Critical couplings of the finite-range well 2/r − 1, from Birman–Schwinger traces

In the continuum in three dimensions, H = −∇² − g v(r) (ħ = 1, mass ½), with v(r) = 2/r − 1 for r < 1 and v = 0 beyond. Bound states with ℓ = 0 appear at couplings g₁ < g₂ < …. Bound the first two from the sums Tₙ = Σⱼ gⱼ⁻ⁿ, then repeat for ℓ = 1 and for ℓ = 2.

Bounds are rounded outwards (lower ones down, upper ones up). Percentages come from the printed numbers.

At zero energy the radial function is f, with f″ + 2f′/r = −g v f and f(0) = 1. It joins 1/r at r = 1 when the Jost function D(g) = f(1) + f′(1) vanishes. In f = Σ(−g)ⁿfₙ, with f₀ = 1, the step from v fₙ to fₙ₊₁ turns r^p into r^(p+2)/((p + 2)(p + 3)). With D = Σ(−g)ⁿdₙ, so that dₙ₊₁ = ∫₀¹ r v fₙ dr:

v f₀ = 2/r − 1
f₁ = r − r²/6
d₁ = 2 − 1/2 = 3/2 = 1.5
v f₁ = 2 − 4r/3 + r²/6
f₂ = r²/3 − r³/9 + r⁴/120
d₂ = 1 − 4/9 + 1/24 = 43/72 ≈ 0.5972222
v f₂ = 2r/3 − 5r²/9 + 23r³/180 − r⁴/120
f₃ = r³/18 − r⁴/36 + 23r⁵/5400 − r⁶/5040
d₃ = 2/9 − 5/36 + 23/900 − 1/720 = 43/400 = 0.1075
v f₃ = r²/9 − r³/9 + 49r⁴/1350 − 22r⁵/4725 + r⁶/5040
f₄ = r⁴/180 − r⁵/270 + 7r⁶/8100 − 11r⁷/132300 + r⁸/362880
d₄ = 1/36 − 1/45 + 49/8100 − 22/33075 + 1/40320 = 139259/12700800 ≈ 0.01096458
d₅ = 164261/228614400, d₆ ≈ 0.00003277174

Decimals are shown rounded, and later steps use unrounded values. D is the determinant Π(1 − g/gⱼ) of a positive kernel, so T₁ = d₁, T₂ = d₁T₁ − 2d₂, and so on by Newton's identities:

T₂ = 9/4 − 43/36 = 19/18 ≈ 1.055556
T₃ = 19/12 − 43/48 + 129/400 = 101/100 = 1.01
T₄ = 303/200 − 817/1296 + 129/800 − 139259/3175200 = 39769/39690 ≈ 1.001990
T₅ ≈ 1.000409, T₆ ≈ 1.000085

Positivity means Tₙ^(−1/n) < g₁ < Tₙ₋₁/Tₙ. By Bonferroni's inequalities, the first zero of D cut off at order n is a lower bound for odd n and an upper one for even n. A validated node count gives 0.99999999 < g₁ < 1.00000001, and brackets give each printed bound's relative error, from the middle of that interval.

n | Tₙ^(−1/n) | Tₙ₋₁/Tₙ | zero at order n
1 | 0.66 (34%) | none | 0.66 (34%)
2 | 0.973 (2.7%) | 1.43 (43%) | none
3 | 0.9966 (0.34%) | 1.046 (4.6%) | 0.983 (1.7%)
4 | 0.99950 (0.050%) | 1.0080 (0.80%) | 1.0012 (0.12%)
5 | 0.999918 (0.0082%) | 1.0016 (0.16%) | 0.999946 (0.0054%)
6 | 0.999985 (0.0015%) | 1.00033 (0.033%) | 1.0000019 (0.00019%)

Four traces also define a 2×2 Ritz problem, (T₁ − gT₂)(T₃ − gT₄) = (T₂ − gT₃)², or g² − 11.63244g + 10.67197 = 0. Its roots G₁ ≈ 1.004105 and G₂ ≈ 10.628 give g₁ ≤ 1.0042, 1.9 times closer than T₃/T₄, and g₂ ≤ 10.63. Taking G₂⁻⁴ ≈ 0.0000784 out of T₄ raises that trace's bound from 0.999503 to g₁ ≥ 0.999522, which removes 3.8% of its error. Taking G₁⁻² ≈ 0.99184 out of T₂ gives g₂ ≥ 3.96, which is 17% below the node count's g₂ ≈ 4.7726.

For ℓ = 1, the divisor is (p + 2)(p + 5) and D = f(1) + f′(1)/3:
v f₀ = 2/r − 1
f₁ = r/2 − r²/10
d₁ = 2/3 − 1/6 = 1/2 = 0.5
v f₁ = 1 − 7r/10 + r²/10
f₂ = r²/10 − 7r³/180 + r⁴/280
d₂ = 1/6 − 7/90 + 1/120 = 7/72 ≈ 0.09722222
v f₂ = r/5 − 8r²/45 + 29r³/630 − r⁴/280
f₃ = r³/90 − 2r⁴/315 + 29r⁵/25200 − r⁶/15120
d₃ = 1/45 − 2/135 + 29/9450 − 1/5040 = 37/3600 ≈ 0.01027778
v f₃ = r²/45 − r³/42 + 109r⁴/12600 − 97r⁵/75600 + r⁶/15120
f₄ = r⁴/1260 − r⁵/1680 + 109r⁶/680400 − 97r⁷/5292000 + r⁸/1330560
d₄ = 1/540 − 1/630 + 109/226800 − 97/1587600 + 1/362880 = 8723/12700800 ≈ 0.0006868071
T₂ = 1/4 − 7/36 = 1/18 ≈ 0.05555556
T₃ = 1/36 − 7/144 + 37/1200 = 1/100 = 0.01
T₄ = 1/200 − 7/1296 + 37/7200 − 8723/3175200 = 79/39690 ≈ 0.001990426
Then g² − (157050/3779)g + 683550/3779 = 0, so 4.734 ≤ g₁ ≤ 4.94 and, from T₃, 8.3 ≤ g₂ ≤ 36.7.

For ℓ = 2, the divisor is (p + 2)(p + 7) and D = f(1) + f′(1)/5:
v f₀ = 2/r − 1
f₁ = r/3 − r²/14
d₁ = 2/5 − 1/10 = 3/10 = 0.3
v f₁ = 2/3 − 10r/21 + r²/14
f₂ = r²/21 − 5r³/252 + r⁴/504
d₂ = 1/15 − 2/63 + 1/280 = 97/2520 ≈ 0.03849206
v f₂ = 2r/21 − 11r²/126 + r³/42 − r⁴/504
f₃ = r³/252 − 11r⁴/4536 + r⁵/2100 − r⁶/33264
d₃ = 2/315 − 11/2520 + 1/1050 − 1/15120 = 31/10800 ≈ 0.002870370
v f₃ = r²/126 − 5r³/567 + 383r⁴/113400 − 223r⁵/415800 + r⁶/33264
f₄ = r⁴/4536 − r⁵/5670 + 383r⁶/7484400 − 223r⁷/34927200 + r⁸/3459456
d₄ = 1/2520 − 1/2835 + 383/3402000 − 223/14553000 + 1/1330560 = 297791/2095632000 ≈ 0.0001421008
T₂ = 9/100 − 97/1260 = 41/3150 ≈ 0.01301587
T₃ = 41/10500 − 97/8400 + 31/3600 = 61/63000 ≈ 0.0009682540
T₄ = 61/210000 − 3977/7938000 + 31/36000 − 297791/523908000 = 961/11694375 ≈ 0.00008217626
Then g² − (2840940/31139)g + 28541700/31139 = 0, so 10.50 ≤ g₁ ≤ 11.50 and, from T₃, 14.7 ≤ g₂ ≤ 79.8.

In these two cases node counts give g₁ ≈ 4.7726 and 10.732, and g₂ ≈ 11.506 and 20.444, so g₂/g₁ goes from 4.77 to 2.41 and 1.90. Bargmann's 1/T₁ now falls short of g₁ by 58% and 69%, and T₂^(−1/2) by 11% and 18%. These intervals don't order the second ℓ = 0 level and the first ℓ = 2 level, which the node count puts at g ≈ 4.7726 and 10.732.